Relaxation rate of a birth–death process with cooperatively repressed production

A count n = 0, 1, 2, … rises by one at rate b(n) = 100/(n² + 4) (cooperatively repressed production) and falls by one at rate d(n) = 2n (decay). Bound the generator's gap Δ, with no cut-off on n.

Bounds are rounded outwards (lower ones down, upper ones up), and the constant B in Hardy's inequality is rounded up. Percentages come from the printed bounds.

For any observable f, the differences f(n+1) − f(n) decay under a tridiagonal matrix whose row n is −d(n), a(n) = b(n) + d(n+1), −b(n+1). Constants drop out, so its lowest level is Δ. A positive trial vector with successive ratios v(n) gives Chen's Barta-type bound Δ ≥ inf κ(n), κ = a(n) − d(n)/v(n−1) − b(n+1)v(n).
With v = 1, κ = (2n⁴ + 4n³ + 18n² + 216n + 140)/[(n² + 2n + 5)(n² + 4)], and runs 7, 9.5, 177/26, 61/13, 103/29, 171/58, …. Its infimum is the limit n → ∞, so Δ ≥ 2.
With v = 8/7, κ = (7n⁵ + 70n⁴ + 175n³ + 160n² + 6188n + 2320)/[28(n² + 2n + 5)(n² + 4)], and runs 29/7, 223/28, 565/91, 4.73, 4.06, 3.84, 3.84, 3.96, …. Its least value is at n = 5, so Δ ≥ 3.84.

From π(n+1)/π(n) = b(n)/d(n+1), the equilibrium π runs 0.0024, 0.030, 0.150, 0.313, 0.301, 0.151, 0.043, 0.0077, …, with median 4. Hardy's inequality gives Δ ≥ 1/(4B), where B is the largest product of a tail's probability and the resistance Σ1/(πb) between it and the median. From the unrounded π, the largest on each side are 0.496 × 0.415 for n ≤ 3 and 0.0520 × 2.59 for n ≥ 6. So Δ ≥ 1/(4 × 0.206) ≥ 1.21.

To force κ ≥ x, take p(n) = b(n+1)v(n) from the pivots p(n) = a(n) − x − b(n)d(n)/p(n−1):
n | b | d | a | p at x = 4.6, rounded down | at 4.7, up
0 | 25 | 0 | 27 | 22.4 | 22.3
1 | 20 | 2 | 24 | 17.6 | 17.6
2 | 12.5 | 4 | 18.5 | 11 | 11
3 | 100/13 | 6 | 204/13 | 6.89 | 6.8
4 | 5 | 8 | 15 | 4.59 | 4.42
5 | 100/29 | 10 | 448/29 | 3.33 | 2.95
6 | 2.5 | 12 | 16.5 | 2.89 | 1.64
7 | 100/53 | 14 | 948/53 | – | −2.91
As p(6) ≥ (3/2)b(7), continue with v = 3/2. Then κ(7 + j) − 4.6 ≥ (10j⁵ + 331j⁴ + 4380j³ + 27945j² + 84340j + 94474)/[15(j² + 14j + 53)(j² + 16j + 68)] ≥ 0, so Δ ≥ 4.6. The pivot −2.91 shows that a finite block has a level at or below 4.7, so Δ ≤ 4.7.

The same two tests, with x optimized:
pivots kept | tail v | Δ ≥ | Δ ≤ | width over the best upper bound | seconds
2 | 11/8 | 4.44 | 19.1 | 315% | 0.1
3 | 11/8 | 4.44 | 12.7 | 178% | 0.1
5 | 4/3 | 4.609 | 6.16 | 33% | 0.1
6 | 9/7 | 4.636 | 5.14 | 11% | 0.1
8 | 6/5 | 4.65147 | 4.671 | 0.42% | 0.1
9 | 6/5 | 4.65159 | 4.6537 | 0.045% | 0.1
11 | 8/7 | 4.65165 | 4.65167 | <0.001% | 0.1

So 4.65165 ≤ Δ ≤ 4.65167, a width of under 0.001% of the upper bound. Hardy reaches 26% of that bound, and v = 8/7 reaches 83%. The test function n has ⟨b⟩/Var n ≈ 7.10/1.43, about 1.07 times that bound (uncertified).